The one-dimensional soft-Coulomb model of He₂²⁺

Two electrons on a continuous line repel by w(r) = 1/√(r² + 0.5625), in atomic units. Fixed nuclei of charges 2 and 2 at x = −3 and 3 attract each with v(x) = −2/√((x + 3)² + 0.5625) − 2/√((x − 3)² + 0.5625). E is the lowest singlet. Nuclear repulsion is not included.

Bounds, including those on v, orbital energies and Onsager's cost, are rounded outwards (lower ones down, upper ones up). Tabulated gaps come from the printed numbers.

Cutting the line at ±8 with Neumann conditions can only lower E, and v ≥ −0.577 outside. With one or two electrons out there, their repulsion dropped and the rest bounded as below, the energy is at least −2.241 − 0.577 = −2.818 or −2 × 0.577 = −1.154. So a lower bound for |x| < 8 holds on the whole line, up to −2.818.

At the nuclei, v(3) = −2/√36.5625 − 8/3 = −2.997. Inside the cuts, orbitals 1 to 4 have energies of at least −2.241, −2.238, −1.342, −1.210. Dropping w gives E ≥ −2 × 2.241 = −4.482.

Onsager: w is positive definite, so the two electrons with countercharges 0.8 and 0.8 at −3 and 3 have energy ≥ 0, self-terms included. In place of their repulsion, v becomes −1.2/√((x + 3)² + 0.5625) − 1.2/√((x − 3)² + 0.5625), at a cost of ½(2 + 0.8² + 0.8²)w(0) + 0.64w(6) ≤ 2.293. The new levels inside the cuts give E ≥ −2 × 1.263 − 2.293 = −4.819, worse than dropping w.

A preliminary trial state gives E ≤ −4.3. Bazley's inequality w ≥ P[P(w + c)⁻¹P]⁻¹P − c holds for any projection P and shift c > 0. If P keeps the orbital products with energy under the cutoff −4.3 + c, all others stay at or above −4.3, and a finite matrix gives the bound. For the orbitals (1,1) alone, ⟨w⟩ ≈ 0.572 would become 1/0.8822 − 0.7 ≈ 0.434 at c = 0.7. The cutoff −3.6 keeps (1,1), (1,2) and (2,2), where 1/(w + 0.7) ≈ [[0.882, 0, −0.264], [0, 0.618, 0], [−0.264, 0, 0.881]]. From unrounded entries and orbital energies, H becomes [[−3.935, 0, 0.373], [0, −3.558, 0], [0.373, 0, −3.928]], which gives −4.305. The final trial state's main configurations in the first eight orbitals have these uncertified weights.
orbitals | energy | in that matrix's lowest state | in the final trial state
(1,1) | −2 × 2.241 = −4.482 | 0.5051 | 0.5043
(2,2) | −2 × 2.238 = −4.476 | 0.4949 | 0.4946
(1,3) | −2.241 − 1.342 = −3.583 | left out | 0.0007
(2,4) | −2.238 − 1.210 = −3.448 | left out | 0.0003
all others | – | under 0.0005 | 0.0001

Rayleigh–Ritz with walls at ±8 gives upper bounds, and gaps are relative to w's effect, 0.177.
c | cutoff | Neumann states | lower | upper | gap | time
0.7 | −3.6 | 3 | −4.3050 | −4.3037 | 0.73% | 80 ms
1.5 | −2.8 | 13 | −4.304796 | −4.304760 | 0.020% | 90 ms
3 | −1.3 | 42 | −4.3047919 | −4.3047875 | 0.0025% | 90 ms
Neumann cuts at ±4 give −4.654 inside and −4.295 outside, and walls there give −3.878. Neumann cuts at ±6 give −4.307 inside and −3.110 outside, and walls there give −4.303. Altogether −4.3047919 ≤ E ≤ −4.3047875. Even without w, the enclosures of the orbital energies would leave a gap of 2.9×10⁻⁶.

Moving the two nuclei gives:
distance | nuclear repulsion | that plus E
5 | 4w(5) = 0.7911 | [−3.61476, −3.61475]
5.5 | 4w(5.5) = 0.7206 | [−3.63006, −3.63005]
6 | 4w(6) = 0.66151858 | [−3.6432734, −3.6432689]
6.5 | 4w(6.5) = 0.6113 | [−3.65473, −3.65472]
7.5 | 4w(7.5) = 0.5307 | [−3.67350, −3.67349]
The total falls at each step outwards.